Bose–Hubbard model on the rectangular lattice at fixed chemical potential: moment bootstrap

Each site of the infinite rectangular lattice holds any number of bosons, n = b†b. A site has 2 horizontal bonds and 2 vertical bonds.
H = −Σ_horizontal (b_i†b_j + h.c.) − ¼ Σ_vertical (b_i†b_j + h.c.) + (5/2) Σ n_i(n_i − 1) − (13/2) Σ n_i.
Bound e, the lowest energy per site over all particle numbers.

Bounds and proved ranges are rounded outwards (lower ends down, upper ends up). Gaps come from the rounded bounds.

For a first lower bound, dropping (b_i − b_j)†(b_i − b_j) ≥ 0 from every bond leaves (5/2)n(n − 1) − 9n on each site. For n = 0, 1, 2, … this convex function starts 0, −9, −13, −12, −6, so e ≥ −13.

Trial states give the upper bounds −10.592 from a mean-field product with ⟨n⟩ = 2.15 and |⟨b⟩| = 1.32; −10.697 from a product of clusters of 4 sites.

The bootstrap works with the moments of a large periodic lattice's ground state, which stays a ground state when averaged over the space group, complex conjugation and the global phase. Let 1 be a neighbour of site 0 across a horizontal bond and 2 be a neighbour across a vertical bond, and average over the choices. Then
e = −(13/2)⟨n⟩ + (5/2)⟨b†²b²⟩ − 2⟨b₀†b₁⟩ − ½⟨b₀†b₂⟩.
Minimizing this under constraints that the ground state obeys gives a lower bound. For any operators O, the matrix ⟨O†O′⟩ is positive (positivity), and ⟨[H, O]⟩ = 0 (stationarity). As no O can lower the energy, the matrix G(O, O′) = ½⟨O†[H, O′] + O′†[H, O]⟩ is positive too (stability). For example,
G(b, b) = (13/2)⟨n⟩ − 5⟨b†²b²⟩ + 2⟨b₀†b₁⟩ + ½⟨b₀†b₂⟩
G(b†, b†) = −13/2 + (7/2)⟨n⟩ + 5⟨b†²b²⟩ − 2⟨b₀†b₁⟩ − ½⟨b₀†b₂⟩
G(n, n) = 2⟨b₀†b₁⟩ + ½⟨b₀†b₂⟩
G(b², b²) = 8⟨b†²b²⟩ − 10⟨b†³b³⟩ + 4⟨b₀†²b₀b₁⟩ + ⟨b₀†²b₀b₂⟩
G(b†b², b†b²) = (3/2)⟨b†²b²⟩ − (17/2)⟨b†³b³⟩ − 5⟨b†⁴b⁴⟩ + 4⟨b₀†²b₀b₁⟩ + ⟨b₀†²b₀b₂⟩ + 2⟨b₀†³b₀²b₁⟩ + ½⟨b₀†³b₀²b₂⟩
G(b†², b†²) = −16 + 28⟨n⟩ + 52⟨b†²b²⟩ + 10⟨b†³b³⟩ − 8⟨b₀†b₁⟩ − 2⟨b₀†b₂⟩ − 4⟨b₀†²b₀b₁⟩ − ⟨b₀†²b₀b₂⟩
G(b, b†b²) = (3/2)⟨b†²b²⟩ − 5⟨b†³b³⟩ + 2⟨b₀†²b₀b₁⟩ + ½⟨b₀†²b₀b₂⟩

The first rung is positivity for the operators 1, b₀², b₀³, and b, b† and n on site 0 and its 4 neighbours. Later rungs add stationarity and stability, which grow with the moments in use, and these groups of operators with their adjoints (not counting any that the first rung has):
hops (8 operators): b_i†b_j, n_j on bonds at site 0
far (40 operators): b within three steps
two-step (28 operators): b_i†b_k for two-step paths that contain site 0
cubics (42 operators): b_i, n_i b_i, n_i b_j, b_i†b_j² on the hops' bonds
pairs (17 operators): b_i², b_i b_j there
quartics (25 operators): b_i†²b_i², b_i†²b_i b_j, n_i n_j there
integers: ⟨O†(n₀ − m)(n₀ − m − 1)O′⟩ is positive, for m = 0…3 and O of degree 2 or less
Each dual certificate is checked in interval arithmetic. Its residual is controlled by a priori bounds ⟨b†ᵏbᵏ⟩ ≤ 2.8, 5.1, 7.2, 7.8, … for k = 1, 2, …, which follow from G(bᵏ, bᵏ) ≥ 0.

Each row keeps the earlier constraints. Where there was a choice, the first column shows the gap that each candidate would leave, and the best was taken. Gaps to −10.697 are relative to the size of the best trial state's hopping energy, which is 4.44.
gap if added | added | moments | largest matrix | e ≥ | gap | seconds (other candidates excluded)
– | first rung | 13 | 6 | −13.226 | 57% | 0.03
– | stationarity and stability | 22 | 6 | −13.226 | 57% | 0.02
hops 13%, far 57%, two-step 31%, cubics 21%, pairs 57%, quartics 39%, integers 52% | hops | 98 | 14 | −11.254 | 13% | 0.04
far 13%, two-step 9.3%, cubics 8.8%, pairs 9.7%, quartics 7.6%, integers 13% | quartics | 229 | 39 | −11.034 | 7.6% | 0.1
far 7.6%, two-step 5.5%, cubics 6.8%, pairs 7.6%, integers 7.3% | two-step | 480 | 67 | −10.943 | 5.5% | 0.5
far 5.4%, cubics 4.8%, pairs 5.5%, integers 5.5% | cubics | 720 | 67 | −10.910 | 4.8% | 1
far 3.6%, pairs 4.8%, integers 4.8% | far | 1118 | 67 | −10.859 | 3.6% | 4
pairs 3.6%, integers 3.6% | integers | 1138 | 67 | −10.859 | 3.6% | 4
– | pairs | 1138 | 67 | −10.859 | 3.6% | 5
The last rung has 130 stationarity equations. Its gap is 8.8%* without quartics, 7.4% without stability, 5.4% without cubics, 5.0% without hops, 4.8% without far, 4.6% without two-step, 3.8% without stationarity and still 3.6% without integers or without pairs. An asterisk means that the solver stalled short of the optimum, and the entry is the best that was certified with those constraints or some of them.

Some optimal moments of the first and last rungs follow. They are uncertified, and quantities at an optimum use their unrounded values. Extremizing a moment on the last rung, with the energy held below the best trial state's, proves a range for it. A dash marks a first-rung moment that isn't in e, or a range that wasn't calculated.
moment | first rung | last rung | proved range
⟨n⟩ | 2.30 | 2.16 | 2.04 to 2.27
⟨b†²b²⟩ | 2.99 | 3.06 | 2.66 to 3.45
⟨b₀†b₁⟩ | 2.30 | 1.82 | 1.63 to 1.93
⟨b₀†b₂⟩ | 2.300 | 1.687 | –
⟨n₀n₁⟩ | – | 4.503 | –
⟨b†³b³⟩ | – | 2.436 | –
At the last optimum, G(b, b†b²)² ≤ G(b, b) G(b†b², b†b²) reads 0.324² ≤ 3.21 × 2.90. The density is strictly between 2 and 3, which excludes a Mott insulator of integer filling. In all, −10.859 ≤ e ≤ −10.697. Fitted to the last rung's moments, the operator A ≈ b₀ + 0.8n₀b₀ − 0.91 Σ_horizontal b_j − 0.2 Σ_vertical b_j + 0.17n₀ Σ_horizontal b_j + 0.047n₀ Σ_vertical b_j − 0.24 Σ_horizontal n_j b_j − 0.073 Σ_vertical n_j b_j has ⟨A†A⟩ = 0.032 before rounding, against 2.2 for its first term alone, so its square is a nearly tight constraint.

With stationarity, stability, hops, quartics and two-step added, at other chemical potentials:
coefficient of Σ n | e ≥ | trial state's e | ⟨n⟩
−4 | −6.18 | −5.96 | 1.37 to 1.81
−21/4 | −8.40 | −8.16 | 1.64 to 2.07
−31/4 | −13.82 | −13.54 | 2.16 to 2.59
−9 | −17.00 | −16.71 | 2.41 to 2.84